Delsarte–Yudin bounds for 44 particles on the sphere S² with the long-range repulsion −r³

N = 44 classical particles lie on the unit sphere in ℝ³, and r is the chord between two. The energy E sums −r³ over all 946 pairs, and E₀ is its minimum. Particles may coincide.

Bounds are rounded outwards (lower ones down, upper ones up) after allowing for numerical error, which can move even a round value. Gaps and the slack on the trial come from the printed bounds.

With t = x·y = 1 − r²/2, a pair has f(t) = −(2 − 2t)^(3/2). The zonal polynomials of S² are P₁ = t, P₂ = (3t² − 1)/2, P₃ = (5t³ − 3t)/2, P₄ = (35t⁴ − 30t² + 3)/8, P₅ = (63t⁵ − 70t³ + 15t)/8, … By the addition theorem, each structure factor S_k = 1 + (1/22) Σ_pairs P_k(t) is a sum of squares. For h = Σ c_k P_k,
E = 968 c₀ − 22 h(1) + Σ_pairs (f − h) + 22 Σ_(k≥1) c_k S_k,
so E₀ ≥ 968 c₀ − 22 h(1) if h ≤ f and c₁, c₂, … ≥ 0. Numerically f = −3.20 + 4.11 P₁ − 0.762 P₂ − 0.0970 P₃ − 0.0288 P₄ − 0.0117 P₅ − 0.00570 P₆ + … The negative P₂ term rules out h = f.

Linear programs find h, and interval arithmetic proves h ≤ f. The dual optimum (uncertified) gives a particle w partners at each contact point t, and its first negative S_k shows the least degree worth trying next.
degree | t (w) with w ≥ 0.01 | f(t) | lower bound | next S_k ≤ −0.002 (k ≤ 30) | seconds
1 | −1 (22), 1 (21) | −8, 0 | −3872.00001 | – | 0.02

The best of 300 descents puts the particles on 2 sites, to within r = 0.02: 2 sites holding 22. Pairs of sites lie at t = −1 (×1). Its S_k start 0, 44, 0, 44, 0, 44. Its verified energy gives −3872.00001 ≤ E₀ ≤ −3871.99999. Random positions average −3027.2, so the correlation energy (the amount that the upper bound saves) is 844.8. Relative to the correlation energy, the gap is under 0.0001% at degree 1.

A short certificate is exactly
h = −4.0001 + 4 P₁,
with h ≤ f proved on 17 subintervals. It has h(1) = −0.0001 against f(1) = 0, so E₀ ≥ −3872.0946. Its slack on the trial is 0.0946. From unrounded values, the S_k supply under 0.1% of that. The table shares out the rest, assigning the trial's pairs to the nearest local minimum of f − h.
t | P₁ | f | h | pairs | share of slack
−1 | −1 | −8.0000 | −8.0001 | 484 | 51.2%
1 | 1 | 0 | −0.0001 | 462 | 48.8%

The same h gives E₀ ≥ −2.00005N² + 0.00005N for every N.
N | lower | trial's sites × occupancy | upper
42 | −3528.0861 | 2×21 | −3527.9999
43 | −3698.10 | 1×22 + 1×21 | −3695.99
44 | −3872.0946 | 2×22 | −3871.99999
45 | −4050.10 | 1×23 + 1×22 | −4047.99
46 | −4232.104 | 2×23 | −4231.999

Must particles come close? If all pairs have r ≥ r₀, h ≤ f is only needed there, and degree 30 gives E ≥ −3871.450 for r₀ = 0.02. That exceeds the upper bound, so every ground state has a pair with r < 0.02.